Extinction rate of a population with one-way infection, hopping and erosion

Each site of an infinite chain is empty (0) or holds a particle (1). Strings of adjacent sites change as follows:
1 → 0 at rate 1
10 → 11 at rate 0.5
10 → 01 and 01 → 10 at rate 0.25 each
10 → 00 and 01 → 00 at rate 0.5 each
Bound the gap α above the empty state: the supremum of the rates at which the mean particle number decays exponentially from every finite start.

Bounds are rounded outwards (lower ones down, upper ones up). Percentages come from the printed bounds.

Let [w] count the occurrences of a pattern w, with * for any site, and let a prime denote the expected rate of change. Empty sites can be eliminated, as in [10] = [1] − [11]. Then
[1]′ = −1.5[1] + 0.5[11]
[11]′ = 0.5[1] − 4[11] + [1*1] + 0.5[111]
[1*1]′ = [11] − 5[1*1] + 0.5[111] + [1**1] + 0.5[1*11]
[111]′ = 0.5[11] + 0.5[1*1] − 5.5[111] + 0.75[1*11] + 0.25[11*1] + 0.5[1111]

Lower bounds. These equations need not close. It is enough to find a combination F, at least a multiple of the particle number, with F′ ≤ −γF in every finite configuration; then α ≥ γ.
- F = [1] has F′ = −1.5[1] + 0.5[11]. On the configurations 1, 11, 101, 111, 1001, 1011, 1101, 1111, −F′/F is 1.50, 1.25, 1.50, 1.17, 1.50, 1.33, 1.33, 1.13. In general −F′ − F = 0.5[01] ≥ 0, so α ≥ 1.
- F = 5[1] + [11] has F′ = −7[1] − 1.5[11] + [1*1] + 0.5[111]. On the configurations 1, 11, 101, 111, 1001, 1011, 1101, 1111, −F′/F is 1.40, 1.41, 1.30, 1.32, 1.40, 1.34, 1.34, 1.28. In general −F′ − 1.16F = 0.04[1] + 0.16[01] + [001] + 1.5[011] ≥ 0, so α ≥ 1.16.
- F = 30[1] + 8[11] + 2[1*1] + [111] = 30[1] + 8[11] + 2[101] + 3[111] has F′ = −41[1] − 14.5[11] − 1.5[1*1] − 0.5[111] + 2[1**1] + 1.75[1*11] + 0.25[11*1] + 0.5[1111]. On the configurations 1, 11, 101, 111, 1001, 1011, 1101, 1111, −F′/F is 1.37, 1.42, 1.35, 1.41, 1.33, 1.35, 1.37, 1.38. In general −F′ − 1.29F = 0.11[1] + 0.19[01] + 1.29[011] + 2[0001] + 3.75[0011] + 0.92[0101] + 4.5[0111] + 1.33[1100] ≥ 0, so α ≥ 1.29.

Upper bounds. Ending the process once its particles span more than 3 sites only speeds the decay. The shapes 1, 11, 101, 111 then have the generator G = [[−2.5,0.5,0,0], [3,−4,0.5,0.5], [4,0.5,−6,0.5], [0,3,1,−5]]. The vector f = (10, 19, 13, 20) has −Gf = (15.5, 29.5, 18.5, 30) ≤ 1.56f, so α ≤ 1.56. Widths 2, 4, 6, 9, 12 with f optimized give 1.82, 1.444, 1.3928, 1.38583, 1.38558 (the last in 4 s).

An F with F′ ≥ −γF likewise gives α ≤ γ. Linear programs over the patterns up to each length, verified in integers, give:
length | α ≥ | α ≤ | seconds
1 | 1.00 | 1.50 | 0.1
2 | 1.17 | 1.404 | 0.2
3 | 1.304 | 1.3882 | 0.2
4 | 1.358 | 1.38588 | 0.2
5 | 1.3768 | 1.38560 | 0.3
6 | 1.3827 | 1.38558 | 0.5
8 | 1.38527 | 1.38557 | 7

So 1.38527 ≤ α ≤ 1.38557, a width of 0.022% of the upper bound. Counts of single sites reach 72% of the upper bound.